Testing second-order perturbation theory for a Coulomb-plus-cubic potential in three dimensions

(a) A particle in three dimensions has H = −∇² + V with V = r³/40 − 16/r (ħ²/2m = 1). E₀ is its lowest energy with angular momentum ℓ = 3. Let C be the energy through second order in P = r³/40. First order is too high and the second-order term is negative, which suggests E₀ ≥ C. Prove or refute this.
(b) As in (a), with V = r³/4 − 16/r and P = r³/4.

Bounds are rounded outwards (lower ones down, upper ones up), and in the proof C is rounded towards E₀. Gaps and percentages come from the rounded numbers as printed.

(a) Writing ψ = r³Yf(r), with Y a spherical harmonic, makes f a radial function in 9 dimensions, with ∇²f = f″ + 8f′/r and weight r⁸.

Without P the state is φ = e^(−2r), at energy −4. Averaging over the normalized φ², ⟨rⁿ⁺¹⟩/⟨rⁿ⟩ = (n + 9)/4, so ⟨r²⟩ = 45/8, ⟨r³⟩ = 495/32, ⟨r⁴⟩ = 1485/32, ⟨r⁵⟩ = 19305/128, ⟨r⁶⟩ = 135135/256 and ⟨r⁷⟩ = 2027025/1024. Then the first order is ⟨r³/40⟩ = 99/256. The correction gφ solves −∇²g + 4g′ = 99/256 − r³/40, and matching powers gives g = −r⁴/640 − 11r³/1920 − 11r²/512. The second order is
  ⟨g(P − 99/256)⟩ = ⟨−r⁷/25600 − 11r⁶/76800 − 11r⁵/20480 + 99r⁴/163840 + 363r³/163840 + 1089r²/131072⟩ = −81081/1048576 − 99099/1310720 − 42471/524288 + 29403/1048576 + 35937/1048576 + 49005/1048576 = −327393/2621440
so C = −4 + 99/256 − 327393/2621440 < −3.738.

For real W(r), integrating ‖f′ + Wf‖² by parts gives H = A†A + U, with A = d/dr + W and U = V + div W − W², where div W = W′ + 8W/r (it is enough to treat f that vanish near r = 0). As A†A ≥ 0, E₀ ≥ inf U, and a number lies under U if the difference can be written with no negative term. With W = kr + b + a/r, U = r³/40 − k²r² − 2bkr − 2ak − b² + 9k + (−2ab + 8b − 16)/r + (7a − a²)/r², and inf U is largest near a = 0.197, b = 1.70 and k = 0.182. For W = r/6 + 7/4 + 1/(6r),
  div W = 3/2 + 14/r + 7/(6r²) and W² = r²/36 + 7r/12 + 449/144 + 7/(12r) + 1/(36r²)
  U = r³/40 − r²/36 − 7r/12 − 233/144 − 31/(12r) + 41/(36r²)
  r²(U + 67/18) = r⁵/40 − r⁴/36 − 7r³/12 + 101r²/48 − 31r/12 + 41/36 = (r − 5/2)²[(r − 1)²(r/40 + 53/360) + 23r/1440 + 11/1280] + (169/2304)(r − 3/2)² ≥ 0
so E₀ ≥ −67/18 > −3.723. That exceeds C, so the claim is true here.

Upper bound. The mean energy of any trial state is at least E₀. The state f = e^(−ar) has ⟨rⁿ⁺¹⟩/⟨rⁿ⟩ = (n + 9)/(2a), and kinetic energy a². So ⟨H⟩ = a² + 99/(32a³) − 4a, which has a minimum near a = 2.20, and a = 9/4 gives E₀ ≤ 81/16 + 22/81 − 9 = −4751/1296 < −3.665.

So −3.723 ≤ E₀ ≤ −3.665, a gap of 1.2% of the kinetic energy (4.78). Numerically (uncertified) E₀ ≈ −3.6832. On the same scale the lower bound misses it by 0.83%, and the upper by 0.38%. C ≈ −3.7382 lies below the numerical E₀ by 1.2% of that scale.

(b) Without P the state is φ = e^(−2r), at energy −4. Averaging over the normalized φ², ⟨rⁿ⁺¹⟩/⟨rⁿ⟩ = (n + 9)/4, so ⟨r²⟩ = 45/8, ⟨r³⟩ = 495/32, ⟨r⁴⟩ = 1485/32, ⟨r⁵⟩ = 19305/128, ⟨r⁶⟩ = 135135/256 and ⟨r⁷⟩ = 2027025/1024. Then the first order is ⟨r³/4⟩ = 495/128. The correction gφ solves −∇²g + 4g′ = 495/128 − r³/4, and matching powers gives g = −r⁴/64 − 11r³/192 − 55r²/256. The second order is
  ⟨g(P − 495/128)⟩ = ⟨−r⁷/256 − 11r⁶/768 − 55r⁵/1024 + 495r⁴/8192 + 1815r³/8192 + 27225r²/32768⟩ = −2027025/262144 − 495495/65536 − 1061775/131072 + 735075/262144 + 898425/262144 + 1225125/262144 = −1636965/131072
so C = −4 + 495/128 − 1636965/131072 < −12.62.

With W = a, U = r³/4 − a² + (8a − 16)/r, and inf U is largest near a = 2.56. For W = 5/2,
  div W = 20/r and W² = 25/4
  U = r³/4 − 25/4 + 4/r
  r(U + 23/8) = r⁴/4 − 27r/8 + 4 = (r − 3/2)²(r²/4 + 3r/4 + 27/16) + 13/64 ≥ 0
so E₀ ≥ −23/8 > −2.88. That exceeds C, so the claim is true here.

Upper bound. Take f = φ = r² e^(−4r), so that f′/φ = 2/r − 4. Averaging over the normalized φ², ⟨rⁿ⁺¹⟩/⟨rⁿ⟩ = (n + 13)/8, so ⟨1/r²⟩ = 16/33, ⟨1/r⟩ = 2/3 and ⟨r³⟩ = 1365/256. Then
  kinetic = ⟨16 − 16/r + 4/r²⟩ = 16 − 32/3 + 64/33 = 80/11
  potential = ⟨r³/4 − 16/r⟩ = 1365/1024 − 32/3 = −28673/3072
and E₀ ≤ 80/11 − 28673/3072 < −2.06.

So −2.88 ≤ E₀ ≤ −2.06, a gap of 11% of the kinetic energy (7.36). Numerically (uncertified) E₀ ≈ −2.105. On the same scale the lower bound misses it by 11%, and the upper by 0.61%. C ≈ −12.622 lies below the numerical E₀ by 143% of that scale.